A nonomino in the magnetic field B = 2

· ■ · · ·
· ■ ■ ■ ·
■ ■ ■ ■ ■

These unit squares have the origin at the picture's lower left corner. Bound the lowest eigenvalue λ₁ of the continuum (−i∇ − A)², with curl A = B and hard walls.

Bounds, including that on |A|, are rounded outwards (lower ones down, upper ones up). Percentages come from the printed bounds.

The flux is 2×9/2π = 2.86 quanta. Take A = B(−0.1x − 0.6y + 0.8, 0.4x + 0.1y − 0.9).

hull corner | A/B | squared
(0, 0) | (0.8, −0.9) | 1.45
(5, 0) | (0.3, 1.1) | 1.3
(5, 1) | (−0.3, 1.2) | 1.53
(4, 2) | (−0.8, 0.9) | 1.45
(2, 3) | (−1.2, 0.2) | 1.48
(1, 3) | (−1.1, −0.2) | 1.25
(0, 1) | (0.2, −0.8) | 0.68

So |A| ≤ 1.24B, and by the triangle inequality no √λₙ moves faster than 1.24 per unit of B. If the bound so carried for level n exceeds Ritz value n − 1, Lehmann–Goerisch restores tight lower bounds below n. Each step thus spends at least one level. At B = 0, where Lehmann–Goerisch starts the chain from Liu's bound on a higher level, 3.3609 ≤ λ₁ ≤ 3.3612. Each row carries one bound to the next field, checks it against the Ritz value below it, and encloses λ₁ there.

at the old B | new B | carried bound | Ritz | λ₁
λ₂₂ ≥ 41.98 | 0.02 | (√41.98 − 0.0248)² ≥ 41.65 | λ₂₁ ≤ 40.80 | 3.360 to 3.362
λ₂₁ ≥ 40.39 | 0.04 | (√40.39 − 0.0248)² ≥ 40.07 | λ₂₀ ≤ 39.47 | 3.361 to 3.362
λ₂₀ ≥ 38.94 | 0.1 | (√38.94 − 0.0744)² ≥ 38.01 | λ₁₉ ≤ 37.08 | 3.361 to 3.363
λ₁₉ ≥ 36.73 | 0.18 | (√36.73 − 0.0992)² ≥ 35.53 | λ₁₈ ≤ 34.82 | 3.363 to 3.365
λ₁₈ ≥ 34.57 | 0.24 | (√34.57 − 0.0744)² ≥ 33.70 | λ₁₇ ≤ 33.30 | 3.366 to 3.367
λ₁₇ ≥ 33.01 | 0.28 | (√33.01 − 0.0496)² ≥ 32.44 | λ₁₆ ≤ 32.15 | 3.368 to 3.369
λ₁₆ ≥ 31.83 | 0.4 | (√31.83 − 0.1488)² ≥ 30.17 | λ₁₅ ≤ 29.78 | 3.375 to 3.377
λ₁₅ ≥ 29.57 | 0.6 | (√29.57 − 0.248)² ≥ 26.93 | λ₁₄ ≤ 26.54 | 3.394 to 3.395
λ₁₄ ≥ 26.37 | 0.68 | (√26.37 − 0.0992)² ≥ 25.36 | λ₁₃ ≤ 25.17 | 3.404 to 3.405
λ₁₂ ≥ 24.62 | 0.8 | (√24.62 − 0.1488)² ≥ 23.16 | λ₁₁ ≤ 22.80 | 3.420 to 3.422
λ₁₁ ≥ 22.68 | 0.96 | (√22.68 − 0.1984)² ≥ 20.82 | λ₁₀ ≤ 20.71 | 3.446 to 3.448
λ₁₀ ≥ 20.61 | 1.14 | (√20.61 − 0.2232)² ≥ 18.63 | λ₉ ≤ 18.52 | 3.482 to 3.483
λ₉ ≥ 18.45 | 1.3 | (√18.45 − 0.1984)² ≥ 16.78 | λ₈ ≤ 16.52 | 3.518 to 3.519
λ₈ ≥ 16.49 | 1.44 | (√16.49 − 0.1736)² ≥ 15.11 | λ₇ ≤ 14.94 | 3.553 to 3.554
λ₇ ≥ 14.90 | 1.54 | (√14.90 − 0.124)² ≥ 13.95 | λ₆ ≤ 13.74 | 3.580 to 3.582
λ₆ ≥ 13.69 | 1.7 | (√13.69 − 0.1984)² ≥ 12.26 | λ₅ ≤ 12.13 | 3.628 to 3.629
λ₅ ≥ 12.05 | 1.84 | (√12.05 − 0.1736)² ≥ 10.87 | λ₄ ≤ 10.64 | 3.673 to 3.675
λ₄ ≥ 10.59 | 2 | (√10.59 − 0.1984)² ≥ 9.338 | λ₃ ≤ 9.172 | 3.72953 to 3.72987

After 18 steps with 1281 quintic functions (7.0 s), 3.72953 ≤ λ₁ ≤ 3.72987, a width of 0.092% of the magnetic shift, which is about 3.72987 − 3.3609 = 0.36897. Also 5.982 ≤ λ₂ ≤ 5.985 and 9.107 ≤ λ₃ ≤ 9.172. The Landau bound λ₁ ≥ B reaches 54% of λ₁, and the diamagnetic bound, which is the field-free 3.3609, reaches 90%. Uncertified, the field-free state has the position covariance C ≈ [0.354, −0.013; −0.013, 0.142], so its shift B² det C/tr C ≈ 0.404 in the best linear gauge is 1.09 times the true one.